Three lower bounds compared for a cosine potential between two walls

(a) A particle on 0 < θ < π, with ψ = 0 at both ends, has H = −d²/dθ² + V with V = −(1/2) cos θ + (1/4) cos 3θ (ħ²/2m = 1). E₀ is its lowest energy. Bound E₀ by a solvable potential, by a factorization and by Temple's inequality.
(b) As in (a), with V = −2 cos θ + (1/4) cos 3θ.

Bounds are rounded outwards (lower ones down, upper ones up), and energy variances are rounded up. Gaps, percentages and ratios of misses come from the rounded numbers as printed.

(a) Writing ψ = f(θ) sin θ turns H into −∇² + V on f, where ∇²f = f″ + 2f′ cot θ, with weight sin²θ, and V gains the constant 1. With c = cos θ ∈ [−1, 1] and the constant 1 included, V = c³ − 5c/4 + 1.

Without V, level n is n(n + 2). Since
  V − 13/30 = c³ − 5c/4 + 17/30 = (c − 2/3)²(c + 61/48) + c²/16 + 1/540 ≥ 0
min–max gives E₀ ≥ 13/30.

For real W(θ), integrating ‖f′ + Wf‖² by parts gives H = A†A + U, with A = d/dθ + W and U = V + div W − W², where div W = W′ + 2W cot θ. As A†A ≥ 0, E₀ ≥ inf U, and a number lies under U if the difference can be written with no negative term. With W = (bc² + a) sin θ, U = b²c⁶ + (2ab − b²)c⁴ + (5b + 1)c³ + (a² − 2ab)c² + (3a − 2b − 5/4)c + 1 − a², and inf U is largest near a = 0.266 and b = −0.207. For W = (11/40 − c²/5) sin θ,
  div W = 49c/40 − c³ and W² = −c⁶/25 + 3c⁴/20 − 297c²/1600 + 121/1600
  U = c⁶/25 − 3c⁴/20 + 297c²/1600 − c/40 + 1479/1600
  U − 23/25 = (1/28)(c − 7/20)² + c²(c + 1)(1 − c)[(1/25)(c + 1)(1 − c) + 7/100] + 447c²/11200 ≥ 0
so E₀ ≥ 23/25 = 0.92.

Let E₁ be the next level. Without V, level n is n(n + 2). Since
  V − 3/8 = c³ − 5c/4 + 5/8 = (c − 5/8)²(c + 5/4) + (35/256 − 5c/64) ≥ 0
min–max gives E₁ ≥ 3 + 3/8 = 27/8. If E₁ ≥ ρ, then (H − E₀)(H − ρ) ≥ 0, so a state of mean energy η < ρ and variance σ² gives Temple's bounds η − σ²/(ρ − η) ≤ E₀ ≤ η.

For f = 1 + c/5, (H − 1)f = c⁴/5 + c³ − c²/4 − 13c/20. Averaging over the normalized measure, ⟨cⁿ⁺²⟩/⟨cⁿ⟩ = (n + 1)/(n + 4) and odd moments vanish, so ⟨c²⟩ = 1/4, ⟨c⁴⟩ = 1/8, ⟨c⁶⟩ = 5/64 and ⟨c⁸⟩ = 7/128. Then
  ‖f‖² = ⟨c²/25 + 2c/5 + 1⟩ = 1/100 + 1 = 101/100
  (f, (H − 1)f) = ⟨c⁵/25 + 2c⁴/5 + 19c³/20 − 19c²/50 − 13c/20⟩ = 1/20 − 19/200 = −9/200
  ‖(H − 1)f‖² = ⟨c⁸/25 + 2c⁷/5 + 9c⁶/10 − 19c⁵/25 − 99c⁴/80 + 13c³/40 + 169c²/400⟩ = 7/3200 + 9/128 − 99/640 + 169/1600 = 3/128
so η = 1 + (−9/200)/(101/100) = 193/202 and σ² = (3/128)/(101/100) − (9/202)² < 0.0213. Thus E₀ ≥ 193/202 − 0.0213/(27/8 − 193/202) > 0.9466.

So 0.9466 ≤ E₀ ≤ 0.9555, a gap of 0.60% of the zero-point energy (1.49). Numerically (uncertified) E₀ ≈ 0.95270. On the same scale the lower bounds 0.4333, 0.9200 and 0.9466 miss it by 35%, 2.2% and 0.41%, and the upper by 0.19%. Here Temple's inequality comes 0.0327/0.0061 ≈ 5.4 times closer than the factorization.

(b) With c = cos θ ∈ [−1, 1] and the constant 1 included, V = c³ − 11c/4 + 1.

Without V, level n is n(n + 2). Since
  V + 4/5 = c³ − 11c/4 + 9/5 = (c − 9/10)²(c + 9/5) + (171/500 − 8c/25) ≥ 0
min–max gives E₀ ≥ −4/5.

With W = (bc² + a) sin θ, U = b²c⁶ + (2ab − b²)c⁴ + (5b + 1)c³ + (a² − 2ab)c² + (3a − 2b − 11/4)c + 1 − a², and inf U is largest near a = 0.659 and b = −0.232. For W = (13/20 − 9c²/40) sin θ,
  div W = 12c/5 − 9c³/8 and W² = −81c⁶/1600 + 549c⁴/1600 − 143c²/200 + 169/400
  U = 81c⁶/1600 − 549c⁴/1600 − c³/8 + 143c²/200 − 7c/20 + 231/400
  U − 21/40 = (1 − c)[(c − 1/3)²[(c + 1)[(1 − c)(81c/1600 + 27/320) + 153/800] + 1395/7168] + (845/7168)(c − 3/65)²] ≥ 0
so E₀ ≥ 21/40 = 0.525.

Without V, level n is n(n + 2). Since
  V + 4/5 = c³ − 11c/4 + 9/5 = (c − 9/10)²(c + 9/5) + (171/500 − 8c/25) ≥ 0
min–max gives E₁ ≥ 3 − 4/5 = 11/5.

For f = 1 + 7c/10 + c²/5, (H − 1)f = c⁵/5 + 7c⁴/10 + 9c³/20 − 13c²/40 − 13c/20 − 2/5. Averaging over the normalized measure, ⟨cⁿ⁺²⟩/⟨cⁿ⟩ = (n + 1)/(n + 4) and odd moments vanish, so ⟨c²⟩ = 1/4, ⟨c⁴⟩ = 1/8, ⟨c⁶⟩ = 5/64, ⟨c⁸⟩ = 7/128 and ⟨c¹⁰⟩ = 21/512. Then
  ‖f‖² = ⟨c⁴/25 + 7c³/25 + 89c²/100 + 7c/5 + 1⟩ = 1/200 + 89/400 + 1 = 491/400
  (f, (H − 1)f) = ⟨c⁷/25 + 7c⁶/25 + 39c⁵/50 + 19c⁴/20 + 37c³/400 − 43c²/50 − 93c/100 − 2/5⟩ = 7/320 + 19/160 − 43/200 − 2/5 = −759/1600
  ‖(H − 1)f‖² = ⟨c¹⁰/25 + 7c⁹/25 + 67c⁸/100 + c⁷/2 − 41c⁶/80 − 109c⁵/80 − 1663c⁴/1600 + c³/16 + 273c²/400 + 13c/25 + 4/25⟩ = 21/12800 + 469/12800 − 41/1024 − 1663/12800 + 273/1600 + 4/25 = 5093/25600
so η = 1 + (−759/1600)/(491/400) = 1205/1964 and σ² = (5093/25600)/(491/400) − (759/1964)² < 0.0128. Thus E₀ ≥ 1205/1964 − 0.0128/(11/5 − 1205/1964) > 0.6054.

So 0.6054 ≤ E₀ ≤ 0.6136, a gap of 0.35% of the zero-point energy (2.37). Numerically (uncertified) E₀ ≈ 0.61223. On the same scale the lower bounds −0.8000, 0.5250 and 0.6054 miss it by 60%, 3.7% and 0.29%, and the upper by 0.058%. Here Temple's inequality comes 0.08723/0.00683 ≈ 13 times closer than the factorization.